The one-dimensional soft-Coulomb model of [Li–H–H–H]²⁺

Four electrons on a continuous line repel by w(r) = 1/√(r² + 0.5625), in atomic units. Fixed nuclei of charges 3, 1, 1 and 1 at x = −5.5, −1.5, 2.5 and 5.5 attract each with v(x) = −3/√((x + 5.5)² + 0.5625) − 1/√((x + 1.5)² + 0.5625) − 1/√((x − 2.5)² + 0.5625) − 1/√((x − 5.5)² + 0.5625). E is the lowest singlet, and E′ the second singlet. Nuclear repulsion is not included.

Bounds, including those on v and orbital energies, are rounded outwards (lower ones down, upper ones up). Gaps come from the printed numbers.

Cutting the line at ±14 with Neumann conditions can only lower E, and v ≥ −0.544 outside. With one, two, three or four electrons out there, their repulsion dropped and the rest bounded as below, the energy is at least −7.599 − 0.544 = −8.143, −5.966 − 2 × 0.544 = −7.054, −3.481 − 3 × 0.544 = −5.113 or −4 × 0.544 = −2.176. So a lower bound for |x| < 14 holds on the whole line, up to −8.143.

At the nuclei, v(−5.5) = −4 − 1/√16.5625 − 1/√64.5625 − 1/√121.5625 = −4.461, v(−1.5) = −3/√16.5625 − 4/3 − 1/√16.5625 − 1/√49.5625 = −2.458, v(2.5) = −3/√64.5625 − 1/√16.5625 − 4/3 − 1/√9.5625 = −2.276 and v(5.5) = −3/√121.5625 − 1/√49.5625 − 1/√9.5625 − 4/3 = −2.071. Inside the cuts, orbitals 1 to 6 have energies of at least −3.481, −2.183, −1.967, −1.852, −1.588, −1.470. Dropping w gives E ≥ −2 × 3.481 − 2 × 2.183 = −11.328.

A preliminary trial state gives E ≤ −8.83. Bazley's inequality w ≥ P[P(w + c)⁻¹P]⁻¹P − c holds for any projection P and shift c > 0. If P keeps the orbital products with energy under the cutoff −8.83 + 6c, all others stay at or above −8.83, and a finite matrix gives the bound. Projected singly, the pairs in the orbitals (1,1,2,2), even or odd under exchange, would trade means for harmonic means:
pair | number | ⟨w⟩ | 1/⟨1/(w + 0.15)⟩ − 0.15
(1,1) even | 1 | 1.023 | 0.952
(1,2) odd | 3 | 0.629 − 0.085 ≈ 0.544 | 0.467
(1,2) even | 1 | 0.629 + 0.085 ≈ 0.714 | 0.557
(2,2) even | 1 | 0.633 | 0.483
First order is about −11.328 + 1.023 + 3 × 0.544 + 0.714 + 0.633 ≈ −7.326. The cutoff −7.93 keeps 237 singlets and gives −8.883. The best trial state's main configurations in the first eight orbitals have these uncertified weights.
orbitals | energy | in that matrix's lowest state | in the best trial state
(1,1,3,4) | −2 × 3.481 − 1.967 − 1.852 = −10.781 | 0.4165 | 0.4183
(1,1,2,4) | −2 × 3.481 − 2.183 − 1.852 = −10.997 | 0.3032 | 0.3038
(1,1,3,5) | −2 × 3.481 − 1.967 − 1.588 = −10.517 | 0.0867 | 0.0818
(1,1,3,3) | −2 × 3.481 − 2 × 1.967 = −10.896 | 0.0619 | 0.0629
(1,1,2,5) | −2 × 3.481 − 2.183 − 1.588 = −10.733 | 0.0479 | 0.0453
(1,1,2,3) | −2 × 3.481 − 2.183 − 1.967 = −11.112 | 0.0314 | 0.0318
(1,1,4,6) | −2 × 3.481 − 1.852 − 1.470 = −10.284 | 0.0177 | 0.0179
all others | – | 0.0347 | 0.0382

Rayleigh–Ritz with walls at ±14 gives upper bounds, and gaps are relative to w's effect, 2.47.
c | cutoff | Neumann states | lower | upper | gap | time
0.15 | −7.93 | 237 | −8.883 | −8.851 | 1.3% | 0.14 s
0.3 | −7.03 | 569 | −8.872 | −8.854 | 0.73% | 0.35 s
0.5 | −5.83 | 1560 | −8.8643 | −8.8564 | 0.32% | 1.8 s
So −8.8643 ≤ E ≤ −8.8564. Removing electrons in turn (the least spin is lowest, by Lieb–Mattis) leaves [Li–H–H–H]³⁺ in [−7.5947, −7.5876], costing 1.2617 to 1.2767, then [Li–H–H–H]⁴⁺ in [−5.96494, −5.96481], costing 1.62266 to 1.62989, then [Li–H–H–H]⁵⁺ in [−3.48053, −3.48052], costing 2.48428 to 2.48442.

The same method encloses the other state.
state | bound without w (inside the cuts) | main orbitals and weight | lower | upper | minus E
second singlet | −11.112 | (1,1,4,4), 38% | −8.666 | −8.648 | [0.1904, 0.2163]

Moving the four nuclei gives:
spacings | nuclear repulsion | that plus E | E′ − E
3, 3, 2 | 2.8290 | [−6.833, −6.816] | [0.249, 0.283]
3.5, 3.5, 2.5 | 2.4069 | [−6.807, −6.791] | [0.220, 0.254]
4, 4, 3 | 2.09376 | [−6.7706, −6.7626] | [0.1904, 0.2163]
4.5, 4.5, 3.5 | 1.8524 | [−6.751, −6.732] | [0.132, 0.176]
5.5, 5.5, 4.5 | 1.5049 | [−6.719, −6.693] | [0.044, 0.097]
The total rises at each step outwards.